12 repelling beads joined by 15 springs

Classical beads a to l move in three dimensions. Each of the springs ab, bc, cd, cl, de, dh, dl, ef, eh, fg, hi, hl, ij, il, jk has the energy r²/2, and each of the 66 pairs of beads adds 1/r², r being their distance. Springs can cross. Enclose the lowest energy E₀.

Bounds are rounded outwards (lower ones down, upper ones up), the best c down, and energies in other dimensions up. Gaps come from the printed bounds.

For any w > 0, 1/r² ≥ m(w) − wr²/2 with m = √(2w), and equality at w = 2/r⁴. Giving each pair a weight w leaves Σ m(w) plus a quadratic form in the positions, with the matrix Ω = L − L(w), where L is the springs' graph Laplacian and L(w) that of the weights. So Ω ⪰ 0 proves E₀ ≥ Σ m(w).

Equal weights. The degrees are 1, 2, 3, 4, 3, 2, 1, 4, 3, 2, 1, 4, and det(λ − L) = λ(λ³ − 8λ² + 17λ − 8)(λ⁴ − 11λ³ + 38λ² − 44λ + 9)². Its lowest nonzero root, 0.2577, must cover the eigenvalue 12w of L(w), so w = 0.02147 (rounded down) and E₀ ≥ 13.67.

Paths. There are 15, 15, 15, 12, 6, 3 pairs at graph distances D = 1, 2, 3, 4, 5, 6. Try w = c/D⁴. By Cauchy–Schwarz a pair's r² is at most D times the sum of r² along a shortest path, so it loads each spring there by c/D³, shared equally among such paths. The loads, divided by c, are
bc ef ij: 1 + 3/8 + 5/27 + 5/64 + 4/125 + 2/216 = 1.6796
cd cl de eh hi il: 1 + (5/2)/8 + (7/2)/27 + (7/2)/64 + 2/125 + 1/216 = 1.5174
ab fg jk: 1 + 1/8 + 2/27 + 3/64 + 2/125 + 2/216 = 1.2712
dh dl hl: 1 + 1/8 + 1/27 + 1/64 = 1.1777
Loads up to 1 keep Ω ⪰ 0, so c ≈ 0.5954. The unrounded c gives m ≈ 1.09123, 0.27281, 0.12125, 0.06820, 0.04365, 0.03031 and E₀ ≥ 23.45. Testing Ω directly allows c = 0.6715, for 24.90.

Free weights. E is convex in the Gram matrix of the beads, so its minimum in 11 dimensions is easy to find, and its unrounded distances give the best w, here rounded down.
pairs | D | r | w | m
ab fg jk | 1 | 1.256 | 0.802 | 1.26649
bc ef ij | 1 | 1.374 | 0.56 | 1.05830
cd cl de eh hi il | 1 | 1.343 | 0.615 | 1.10905
dh dl hl | 1 | 1.219 | 0.904 | 1.34462
ac eg ik | 2 | 2.631 | 0.0417 | 0.28879
bd bl df fh hj jl | 2 | 2.642 | 0.041 | 0.28636
ce ci ei | 2 | 2.681 | 0.0386 | 0.27785
ch di el | 2 | 2.252 | 0.0777 | 0.39421
ad al dg gh hk kl | 3 | 3.875 | 0.00887 | 0.13319
be bi cf cj ej fi | 3 | 3.932 | 0.00836 | 0.12931
bh dj fl | 3 | 3.626 | 0.0115 | 0.15166
ae ai cg ck ek gi | 4 | 5.131 | 0.00288 | 0.07589
ah dk gl | 4 | 4.883 | 0.00351 | 0.08379
bf bj fj | 4 | 5.062 | 0.00304 | 0.07797
af aj bg bk fk gj | 5 | 6.182 | 0.00136 | 0.05215
ag ak gk | 6 | 7.238 | 0.000728 | 0.03816
Ω has the diagonal 0.125, 0.519, 0.991, 0.77, 0.991, 0.519, 0.125, 0.77, 0.991, 0.519, 0.125, 0.77, and exact elimination finds only the positive pivots 0.125, 0.206, 0.297, 0.475, 0.749, 0.292, 0.02, 0.08, 0.205, 0.158, 0.001. So E₀ ≥ 25.661. Weights of 14 digits (0.01 s) give 25.676608, and with the best of 150 descents in 3D,
25.676608 ≤ E₀ ≤ 25.676609.

Relative to the upper bound, the gap is 47% with equal weights, 8.7% with paths, 3.0% with the best c and under 0.0001% with free weights. The relaxed optimum spans 2 dimensions (numerically), with Σx² = 43.3, 43.3 along its principal axes. In a ground state the form ½ Σ Ω_ij x_i·x_j of the 14-digit weights can't exceed their gap, 1×10⁻⁶. Past its lowest 3, the eigenvalues of that Ω exceed 0.062, so the squared distances from a plane sum to at most 4×10⁻⁵. In 1D the best found is 44.610.